A gap by homotopy, when a simple bound is too crude: 6 electrons in 5 orbitals of carbonyl sulfide with its O–C bond stretched to 1.50 Å

Carbonyl sulfide (COS, SMILES O=C=S), with its O–C bond stretched from 1.15 to 1.50 Å. It lies along z. Bond lengths in Å: C–S 1.54. We keep 6 electrons in 5 localized RHF/6-31G orbitals, and freeze the other 24. Filled in the mean field: 1 = σ(O–C), 2 = πx(C–S), 3 = πy(C–S). Empty: 4 = πx*(C–S), 5 = πy*(C–S).
H = Σ h_pq E_pq + ½ Σ (pq|rs) (E_pq E_rs − δ_qr E_ps), where E_pq = a†_p↑ a_q↑ + a†_p↓ a_q↓. It is defined by these rounded integrals, in millihartree, with h_pq = h_qp and (pq|rs) = (qp|rs) = (rs|pq). Any others are small, and are set to zero.
h11 = −2711, h22 = −2250, h33 = −2250, h44 = −2153, h55 = −2153, h24 = −151, h35 = −151
(11|11) = 691, (11|22) = 288, (11|33) = 288, (11|44) = 455, (11|55) = 455, (22|22) = 424, (22|33) = 386, (22|44) = 374, (22|55) = 350, (33|33) = 424, (33|44) = 350, (33|55) = 374, (44|44) = 471, (44|55) = 433, (55|55) = 471
(12|12) = 9, (13|13) = 9, (14|14) = 33, (15|15) = 33, (23|23) = 19, (24|24) = 97, (25|25) = 10, (34|34) = 10, (35|35) = 97, (45|45) = 19
(11|24) = 118, (11|35) = 118, (22|24) = −30, (22|35) = −21, (33|24) = −21, (33|35) = −30, (44|24) = 79, (44|35) = 68, (55|24) = 68, (55|35) = 79
(12|14) = 16, (13|15) = 16, (23|25) = −5, (23|34) = −5, (23|45) = 12, (24|35) = 78, (25|34) = 10, (25|45) = 6, (34|45) = 6

The aim is a proved window on the lowest singlet level of one symmetry, starting from an operator below H whose levels can be written down. The exact low levels and their states were computed first, by diagonalization. No proof relies on them, but they were used to pose the problem, and help to choose the symmetry, where to start, which bounds to try or keep and when to stop. A ket such as |22u0d⟩ is the normalized, spin-adapted configuration with those occupations n1, n2, …, where u and d are single electrons that raise and lower the running spin by ½ (Condon–Shortley phases, creators in orbital order). Numbers are shown rounded, so 0.00 need not be exactly zero, and bounds are rounded outwards. Any number whose inputs aren't all shown comes from unrounded values, and a list of the lowest or largest may stop within a tie.

Setting up
Every term of H conserves the parity of n1 and of n2 + n4. E₁ ≤ E₂ ≤ … are the levels of H on the 18 singlet configurations of 6 electrons with n1 even and n2 + n4 even.
Measure energies from ⟨22200|H|22200⟩ = 2h11 + 2h22 + 2h33 + (11|11) + (22|22) + (33|33) + 4(11|22) + 4(11|33) + 4(22|33) − 2(12|12) − 2(13|13) − 2(23|23) = −2·2711 − 2·2250 − 2·2250 + 691 + 424 + 424 + 4·288 + 4·288 + 4·386 − 2·9 − 2·9 − 2·19 = −9109. The mean field of |22200⟩, F_pq = h_pq + Σ_r n_r [(pq|rr) − ½(pr|rq)], has F11 = −886, F22 = −506, F33 = −506, F44 = 65 and F55 = 65, with the rest at most 2 in size.
The lowest diagonal energies:
  |22200⟩ at 0
  ⟨22u0d|H|22u0d⟩ = F55 − F33 − (33|55) + 2(35|35) = 65 + 506 − 374 + 2·97 = 391 (πy → πy*)
  ⟨2u2d0|H|2u2d0⟩ = F44 − F22 − (22|44) + 2(24|24) = 65 + 506 − 374 + 2·97 = 391 (πx → πx*)
  ⟨22020|H|22020⟩ = 2F44 − 2F33 + (33|33) + (44|44) − 4(33|44) + 2(34|34) = 2·65 + 2·506 + 424 + 471 − 4·350 + 2·10 = 657 (πy² → πx*²)
  |20202⟩ at 657

A trial state for E₁
Let ψ be the normalized lowest state in a trial space of selected configurations, with the mean μ (an upper bound), the residual r = (H − μ)ψ and the variance σ² = |r|². Select |22200⟩. Then μ = 0.0 and σ² = 42800. Adding a configuration f, with residual r and Δ = H_ff − μ, should lower μ by the second-order gain √(Δ²/4 + r²) − Δ/2 ≈ r²/Δ. Each addition cancels its share of σ², but brings new residuals.
Candidates to add:
  |22002⟩ (πy² → πy*²): r = 97, Δ = 735, gain 13, share 22%
  |2uudd⟩ (πx πy → πx* πy*): r = −117.8, Δ = 796, gain 17, share 32%
  |2udud⟩: r = −88, Δ = 658, gain 12, share 18%
  |20220⟩ (πx² → πx*²): r = 97, Δ = 735, gain 13, share 22%
  |02220⟩: r = 33, Δ = 1310, gain 0.83, share 3%
  |02202⟩: r = 33, Δ = 1310, gain 0.83, share 3%
Add all but |02220⟩ and |02202⟩, the best four of these for μ. Then μ = −38.7 and σ² = 11800. If the first level is E and the second is at least β > μ, then ⟨(H − E)(H − β)⟩ ≥ 0 gives Temple's bound E ≥ μ − σ²/(β − μ), whose last term is the loss.

Dropping every square
For any occupations ν, put ρ_pp = n_p − ν_p and, for p < q, ρ_pq = E_pq + E_qp. With a and b running over these pairs, H = c + Σ u_a ρ_a + W, where W = ½ Σ (a|b) ρ_a ρ_b and u_pq = h_pq + Σ_r [ν_r (pq|rr) − ½(pr|rq)]. Any part of W with a positive definite matrix is a sum of squares and can be dropped, as in Onsager's argument.
Take ν from |22200⟩, so that u_pq = F_pq + ½ Σ_r (ν_r − 1)(pr|rq):
  u11 = −886 + ½(691 + 9 + 9 − 33 − 33) = −564.5
  u22 = −506 + ½(9 + 424 + 19 − 97 − 10) = −333.5
  u33 = −506 + ½(9 + 19 + 424 − 10 − 97) = −333.5
  u44 = 65 + ½(33 + 97 + 10 − 471 − 19) = −110
  u55 = 65 + ½(33 + 10 + 97 − 19 − 471) = −110
  u24 = 2 + ½(16 − 30 − 5 − 79 − 6) = −50
  u35 = 2 + ½(16 − 5 − 30 − 6 − 79) = −50
There W has the mean ½ Σ (pq|pq)⟨ρ_pq²⟩ = 33 + 33 + 97 + 10 + 10 + 97 = 280, so c = −280. The rounded matrix (a|b) is positive definite, by an exact check, once 0.5 is added to each (pq|pq) with p < q. As ρ_pq² ≤ 4, this shows that W ≥ −½·0.5·4·10 = −10. That leaves the one-electron operator 2173 + Σ u_pq E_pq. Rotating the orbitals within each symmetry to diagonalize u turns its diagonal into −564.5, −344.2, −344.2, −99.3 and −99.3. The lowest fillings in this sector:
  22200, one singlet: 2173 − 2·564.5 − 2·344.18 − 2·344.18 = −332.7
  22101, one singlet: −332.7 + 344.176 − 99.324 = −87.85
  21210, one singlet: −332.7 + 344.176 − 99.324 = −87.85
  22020, one singlet: −332.7 + 2·344.18 − 2·99.32 = 157.0
  22002, one singlet: −332.7 + 2·344.18 − 2·99.32 = 157.0
So E₁ ≥ −333, E₂ ≥ −88, E₃ ≥ −88 and E₄ ≥ 157. With β = −88, which isn't above μ, there's no bound yet.

Putting the squares back gradually
Call that one-electron operator B. As V = H − B ≥ 0, every level of H(s) = B + sV rises with s. So start from a level of B that is high enough, and raise s, so that the level below rises towards it. A lower bound on that level there holds for all larger s, which leaves one level fewer to follow (Goerisch's and Plum's homotopy).
The eigenvalues θ₁ ≤ θ₂ ≤ … of H in a trial space of selected configurations (Ritz values) bound the levels from above. Their unit vectors φ_k, with the largest coefficient positive, have residuals r_k = (H − θ_k)φ_k outside that space. Lehmann's bound is Temple's for m states at once. If level m + 1 is at least β > θ_m, then levels 1 to m are at least the eigenvalues, in order, of the matrix L_kl = θ_k δ_kl − r_k·r_l/√((β − θ_k)(β − θ_l)). For every s, select the 15 configurations with at most three electrons moved from |22200⟩. Each bound is L's top eigenvalue. At each stage, scan all the remaining s up to 1, in steps of 0.02, and take the one with the highest bound plus 15s, which favours long steps. The rows show that s, up to two others near it and the one nearest the estimate. The homotopy was run from each of B's levels 3 to 8, in each of two trial spaces. The run below was picked, among those of at most four stages that raise s at least twice, for a wide gap at a low cost.
At s = 0, θ₃ = −88 belongs to 0.56|22u0d⟩ + 0.56|2u2d0⟩ + …, in which ⟨V⟩ = 846. So it should reach β = 157 near s = 245/846 = 0.29. From the scan:
  s = 0.22: θ₃ = 69.2, L33 = 69.2 − 16.3/87.8 = 69.0, level 3 ≥ 69
  s = 0.28: θ₃ = 103.9, L33 = 103.9 − 15.0/53.1 = 103.6, level 3 ≥ 103
  s = 0.3: θ₃ = 115.0, L33 = 115.009 − 44.3/42.0 = 113.95, level 3 ≥ 113
  s = 0.34: θ₃ = 136.6, L33 = 136.6 − 167/20.4 = 128.4, level 3 ≥ 128
Take s = 0.34, so E₃ ≥ 128.
At s = 0.34, θ₂ = 39 belongs to 0.71|22u0d⟩ − 0.71|2u2d0⟩ + …, in which ⟨V⟩ = 302. So it should reach β = 128 near s = 0.34 + 89/302 = 0.63. From the scan:
  s = 0.54: θ₂ = 94.7, L22 = 94.7 − 6.74/33.3 = 94.5, level 2 ≥ 94
  s = 0.6: θ₂ = 109.8, L22 = 109.8 − 13.5/18.2 = 109.1, level 2 ≥ 109
  s = 0.64: θ₂ = 119.5, L22 = 119.53 − 19.9/8.47 = 117.2, level 2 ≥ 117
  s = 0.66: θ₂ = 124.3, L22 = 124.31 − 23.6/3.69 = 117.9, level 2 ≥ 117
Take s = 0.66, so E₂ ≥ 117.

Closing the window on E₁
With β = 117, E₁ ≥ −38.7 − 11800/156 = −115. From here, aim for a window of at most 5 on E₁.

Improving the trial state for E₁
The largest |r| are 57 on |2u0d2⟩, 57 on |20u2d⟩ and 38 on |20022⟩. Totals above each cut:
  above 50: two configurations, gain 4.7, share 56%
  above 30: five configurations, gain 7.0, share 85%
  above 20: seven configurations, gain 11, share 98%
  above 5: nine configurations, gain 11, share 99.7%
This step's goal is to bring the window on E₁ below 4.6. Of the cuts on |r| that were tried (50, 30 and 20), take the highest that meets the goal. Add all above 20, which takes the trial space from five to 12 configurations. Then μ = −46.88 and σ² = 373. So E₁ ≥ −46.88 − 373/164 = −49.16.

Result
So E₁ lies in [−49.16, −46.88], a window of 2.28. Diagonalization gives E₁ = −47.236 and E₂ = 199 (computed).

A second case: 6 electrons in 5 orbitals of carbonyl sulfide with its O–C–S angle at 145°

Carbonyl sulfide (COS, SMILES O=C=S), with its O–C–S angle set to 145°. It lies in the xy plane. Bond lengths in Å: O–C 1.15; C–S 1.54. We keep 6 electrons in 5 localized RHF/6-31G orbitals, and freeze the other 24. Filled in the mean field: 1 = π(O–C), 2 = πz(O–C), 3 = πz(C–S). Empty: 4 = πz*(O–C–S), 5 = π*(O–C–S).
Now H has these integrals:
h11 = −2924, h22 = −2926, h33 = −1875, h44 = −2168, h55 = −2178, h15 = −236, h23 = −72, h24 = −236, h34 = 287
(11|11) = 639, (11|22) = 587, (11|33) = 249, (11|44) = 447, (11|55) = 478, (22|22) = 645, (22|33) = 254, (22|44) = 475, (22|55) = 449, (33|33) = 430, (33|44) = 344, (33|55) = 327, (44|44) = 499, (44|55) = 463, (55|55) = 505
(12|12) = 28, (13|13) = 2, (14|14) = 13, (15|15) = 125, (23|23) = 15, (24|24) = 127, (25|25) = 12, (34|34) = 74, (35|35) = 8, (45|45) = 20
(11|15) = 119, (11|23) = −7, (11|24) = 102, (11|34) = −88, (22|15) = 105, (22|23) = −11, (22|24) = 124, (22|34) = −98, (33|15) = −43, (33|23) = 6, (33|24) = −51, (33|34) = 44, (44|15) = −13, (44|23) = 26, (44|24) = −21, (44|34) = −81, (55|15) = −19, (55|23) = 21, (55|24) = −13, (55|34) = −71
(12|13) = −1, (12|14) = 9, (12|25) = 9, (12|35) = −5, (12|45) = 14, (13|14) = −4, (13|25) = −4, (13|35) = −2, (13|45) = 2, (14|25) = 11, (14|35) = 2, (14|45) = −3, (15|23) = −28, (15|24) = 102, (15|34) = −1, (23|24) = −36, (23|34) = −18, (24|34) = 3, (25|35) = 2, (25|45) = −3, (35|45) = −5

The aim is a proved window on the lowest singlet level of one symmetry, starting from an operator below H whose levels can be written down. Again the exact levels and states were used to pose the problem, and help to choose the symmetry, where to start, which bounds to try or keep and when to stop.

Setting up
Every term of H conserves the parity of n1 + n5. E₁ ≤ E₂ ≤ … are the levels of H on the 28 singlet configurations of 6 electrons with n1 + n5 even.
Measure energies from ⟨22200|H|22200⟩ = 2h11 + 2h22 + 2h33 + (11|11) + (22|22) + (33|33) + 4(11|22) + 4(11|33) + 4(22|33) − 2(12|12) − 2(13|13) − 2(23|23) = −2·2924 − 2·2926 − 2·1875 + 639 + 645 + 430 + 4·587 + 4·249 + 4·254 − 2·28 − 2·2 − 2·15 = −9466. The mean field of |22200⟩ has F11 = −643, F22 = −642, F33 = −456, F44 = 150, F55 = 185 and F23 = −90, with the rest at most 1 in size.
The lowest diagonal energies:
  |22200⟩ at 0
  ⟨22ud0|H|22ud0⟩ = F44 − F33 − (33|44) + 2(34|34) = 150 + 456 − 344 + 2·74 = 410 (πz(C–S) → πz*)
  ⟨2u2d0|H|2u2d0⟩ = F44 − F22 − (22|44) + 2(24|24) = 150 + 642 − 475 + 2·127 = 571 (πz(O–C) → πz*)
  ⟨u220d|H|u220d⟩ = F55 − F11 − (11|55) + 2(15|15) = 185 + 643 − 478 + 2·125 = 600 (π → π*)

A trial state for E₁
Select |22200⟩. Then μ = 0.0 and σ² = 75300.
Candidates to add:
  |22020⟩: r = 74, Δ = 913, gain 6.0, share 7%
  |20220⟩ (πz(O–C)² → πz*²): r = 127, Δ = 1082, gain 15, share 21%
  |uu2dd⟩ (π πz(O–C) → πz* π*): r = 158, Δ = 1188.5, gain 21, share 33%
  |ud2ud⟩: r = −113, Δ = 1007.5, gain 13, share 17%
  |02202⟩ (π² → π*²): r = 125, Δ = 1138, gain 14, share 21%
Add all but |22020⟩, the best four of these for μ. Then μ = −45.69 and σ² = 19800.

Dropping every square
Take ν from |22200⟩, so that u_pq = F_pq + ½ Σ_r (ν_r − 1)(pr|rq):
  u11 = −643 + ½(639 + 28 + 2 − 13 − 125) = −377.5
  u22 = −642 + ½(28 + 645 + 15 − 127 − 12) = −367.5
  u33 = −456 + ½(2 + 15 + 430 − 74 − 8) = −273.5
  u44 = 150 + ½(13 + 127 + 74 − 499 − 20) = −2.5
  u55 = 185 + ½(125 + 12 + 8 − 20 − 505) = −5
  u15 = 0 + ½(119 + 9 − 2 + 3 + 19) = 74
  u24 = −1 + ½(9 + 124 − 18 + 21 + 3) = 68.5
  u34 = −1 + ½(−4 − 36 + 44 + 81 + 5) = 44
  u23 = −95.5
There W has the mean ½ Σ (pq|pq)⟨ρ_pq²⟩ = 13 + 125 + 127 + 12 + 74 + 8 = 359, so c = −359. The matrix (a|b) is positive definite, by an exact check, so W ≥ 0. That leaves the one-electron operator 1678 + Σ u_pq E_pq. Rotating the orbitals within each symmetry to diagonalize u turns its diagonal into −391.7, −442.0, −214.1, 12.6 and 9.2. The lowest fillings in this sector:
  22200, one singlet: 1678 − 2·391.66 − 2·442.0 − 2·214.1 = −417.5
  22110, one singlet: −417.5 + 214.1 + 12.6 = −190.8
  12201, one singlet: −417.5 + 391.66 + 9.16 = −16.7
  22002, one singlet: −417.49 + 2·214.07 + 2·9.16 = 28.97
  22020, one singlet: −417.5 + 2·214.07 + 2·12.6 = 35.8
So E₁ ≥ −418, E₂ ≥ −191, E₃ ≥ −17 and E₄ ≥ 28. With β = −191, which isn't above μ, there's no bound yet.

Putting the squares back gradually
For every s, select the 24 configurations with at most three electrons moved from |22200⟩. The homotopy was run from each of B's levels 3 to 8, in each of two trial spaces. The run below was picked, among those of at most four stages that raise s at least twice, for a wide gap at a low cost. A run with more stages reached β = 81 (computed).
At s = 0, θ₃ = −17 belongs to 0.90|u220d⟩ − 0.25|02202⟩ + …, in which ⟨V⟩ = 796. So it should reach β = 28 near s = 45/796 = 0.06. From the scan:
  s = 0: θ₃ = −16.6, L33 = −16.6 − 112/44.6 = −19.1, level 3 ≥ −20
  s = 0.04: θ₃ = 13.6, L33 = 13.59 − 18.0/14.4 = 12.3, level 3 ≥ 12
  s = 0.06: θ₃ = 27.3, L33 = 27.311 − 11.46/0.689 = 10.7, level 3 ≥ 10
Take s = 0.04, so E₃ ≥ 12.
At s = 0.04, θ₂ = −161 belongs to 0.82|22ud0⟩ − 0.50|2u2d0⟩ + …, in which ⟨V⟩ = 719. So it should reach β = 12 near s = 0.04 + 173/719 = 0.28. From the scan:
  s = 0.2: θ₂ = −59.7, L22 = −59.7 − 41.4/71.7 = −60.3, level 2 ≥ −61
  s = 0.28: θ₂ = −17.2, L22 = −17.2 − 56.4/29.2 = −19.1, level 2 ≥ −20
  s = 0.32: θ₂ = 2.6, L22 = 2.6 − 70.5/9.40 = −4.9, level 2 ≥ −5
Take s = 0.32, so E₂ ≥ −5.

Closing the window on E₁
With β = −5, E₁ ≥ −45.69 − 19850/40.7 = −534. From here, aim for a window of at most 2 on E₁.

Improving the trial state for E₁
The largest |r| are 72 on |22020⟩, 70 on |u022d⟩ and 67 on |0u2d2⟩. Totals above each cut:
  above 50: three configurations, gain 9.9, share 73%
  above 30: six configurations, gain 15, share 96%
  above 10: 10 configurations, gain 15, share 98%
  above 5: 15 configurations, gain 15, share 99.9%
This step's goal is to bring the window on E₁ below 1.8. Of the cuts on |r| that were tried (50, 30, 20, 10 and 5), take the highest that meets the goal. Add all above 5, and then any whose new residuals are above it, which takes the trial space from five to 23 configurations. Then μ = −58.92 and σ² = 23.8. So E₁ ≥ −58.92 − 23.8/53.9 = −59.37.

Result
So E₁ lies in [−59.37, −58.92], a window of 0.45. Diagonalization gives E₁ = −58.949 and E₂ = 254 (computed).